Error bounds on the occupation of 6π in SeF

SeF has a bond of 1.75 Å, with z pointing from Se to F. Ĥ is the Coulomb Hamiltonian of 9 electrons (34 more are frozen) in 9 orbitals: 4π⁴ 10σ² 5π³ of Hartree–Fock (ROHF) in cc-pVTZ, and the 4 virtual combinations with the largest summed exchange integrals with them. Its rounded integrals define a finite-basis problem, not the continuum one. Energies are in mEh, with totals counted from E(ROHF) = −2499.319 Eh. The spin-averaged Fock levels are 4π −672/−663, 10σ −627 (58% on F), 5π −374/−220, 6π 3318/3377 and 2δ 5771. Percentages are uncertified weights of orbitals on atoms and, below, of vectors in excitations i → a of the ROHF determinant (only the largest are listed).

ψ is the lowest of 2212 ²B₂ states (in C₂v), and A is the occupation of 6π, the number of electrons in that shell. Operators are projected on these states. Enclose ⟨A⟩ in ψ from the means E, a and standard deviations σ, Δ of Ĥ, A in trial states φ: configuration interaction truncated by excitation rank. A sharp floor under the second level may be used. Bounds are rounded outwards. Widths are taken from the printed bounds; other table entries, intermediate steps and diagnostics use unrounded values.

As an exception, ratios quoted in the text come from the printed numbers. Bounds on sin θ are rounded up, and the worst-case cos θ down.

The one-electron matrix of A has the rounded eigenvalues 0 (×7), 1 (×2). Filling the unrounded ones from either end with 5 up spins and 4 down spins gives A₋ = 0 ≤ A ≤ A₊ = 4. The determinant is an eigenstate of A, with Δ = 0, and its σ² = 629² is 47% 4π² → 6π², 39% 4π² → 2δ² and 5.4% 4π 5π → 6π². The second ²B₂ level (99% 4π → 5π), rounded down, is β = 322. A verified Cholesky factorization of Ĥ − β plus a rank-one term proves that only ψ lies below it (this step needs the whole matrix, and is not timed below).

Write ψ = φ cos θ + χ sin θ, with χ ⊥ φ. Any admixture of levels above β adds to the spread of φ's energy, so (Temple, Eckart) tan θ ≤ σ/(β − E), which for CISD is 56.91/(322 + 45.2): at worst, sin θ = 0.1532 and cos θ = 0.9881. If B ⪰ 0 has mean b in φ, Cauchy–Schwarz gives ⟨B⟩ ≥ ⟨ψ|B|φ⟩²/b ≥ (b cos θ − Δ sin θ)²/b for a positive bracket (Weinhold). Here a = 0.008 and Δ = 0.1262. For B = A the bracket is 0.008×0.9881 − 0.1262×0.1532 = −0.011, which adds nothing to A₋. For B = 4 − A the bracket is 3.992×0.9881 − 0.1262×0.1532 = 3.925, so ⟨A⟩ ≤ 4 − 3.925²/3.992 ≈ 0.2.

The same steps for each trial state, with the milliseconds taken to find it, give:
φ | dimension | ms | E | σ | a | Δ | sin θ ≤ | lower | upper
ROHF | 1 | <0.1 | 0.0 | 629 | 0.000 | 0 | 0.891 | A₋ | 3.17
CIS | 11 | 0.3 | −0.1 | 629 | 4×10⁻⁵ | 0.00649 | 0.890 | A₋ | 3.18
CISD | 117 | 1 | −45.2 | 56.9 | 0.008 | 0.126 | 0.154 | A₋ | 0.14
CISDT | 537 | 28 | −45.4 | 37.0 | 0.008 | 0.127 | 0.101 | A₋ | 0.074
CISDTQ | 1293 | 350 | −45.5 | 0.632 | 0.00842 | 0.128 | 0.00172 | 0.00798 | 0.00887
CISDTQ5 | 1923 | 1400 | −45.5 | 0.238 | 0.00842 | 0.128 | 0.000648 | 0.00825 | 0.00859

The width at CISDTQ5 is 4.0% of 0.00842, the distance from ROHF's 0 to the uncertified true 0.00842.

Diagonalization (uncertified) gives E₀ = −45.46 and ⟨A⟩ = 0.008420, and locates the slack. For some of the trial states, the table compares the bound on sin θ that an exact E₀ would allow with the true value, and then shows what the error χ is made of and how much it changes ⟨A⟩:
φ | E − E₀ | Eckart's √((E − E₀)/(β − E₀)) | true sin θ | χ | cosine of χ and (A − a)φ | linear term, sin 2θ ⟨χ, Aφ⟩ | ⟨A⟩ − a
CISD | 0.23 | 0.026 | 0.0043 | 61% triples | 0.090 | 9.9×10⁻⁵ | 0.00015
CISDT | 0.088 | 0.016 | 0.0025 | 99% quadruples | 0.058 | 3.6×10⁻⁵ | 5.5×10⁻⁵
CISDTQ | 1.7×10⁻⁵ | 0.00022 | 2.8×10⁻⁵ | 90% 5-fold excitations | 0.0014 | 1.0×10⁻⁸ | 1.2×10⁻⁸

At CISDT, the bound on sin θ is 40 times the truth: it allows for an error only 367 above E₀, while the root-mean-square excitation is 15100. For CISDT, (A − a)φ is 99% doubles and χ mainly quadruples, and taking the two as parallel overstates the linear term 17-fold.

With CISDTQ5's sin θ ≤ 0.000648, other observables are bounded too:
observable | range | ROHF | a | Δ | lower | upper
inverse-distance sum at F, Σ1/r over the active electrons, with r measured from the F nucleus (in a₀⁻¹) | [4.8, 15.6] | 7.3262 | 7.3450 | 1.32 | 7.3433 | 7.3468
dipole moment μ_z, Σqz over all charges q, about the centre of nuclear charge (in D) | [−37.4, 8.6] | −1.9439 | −1.9346 | 2.09 | −1.9373 | −1.9318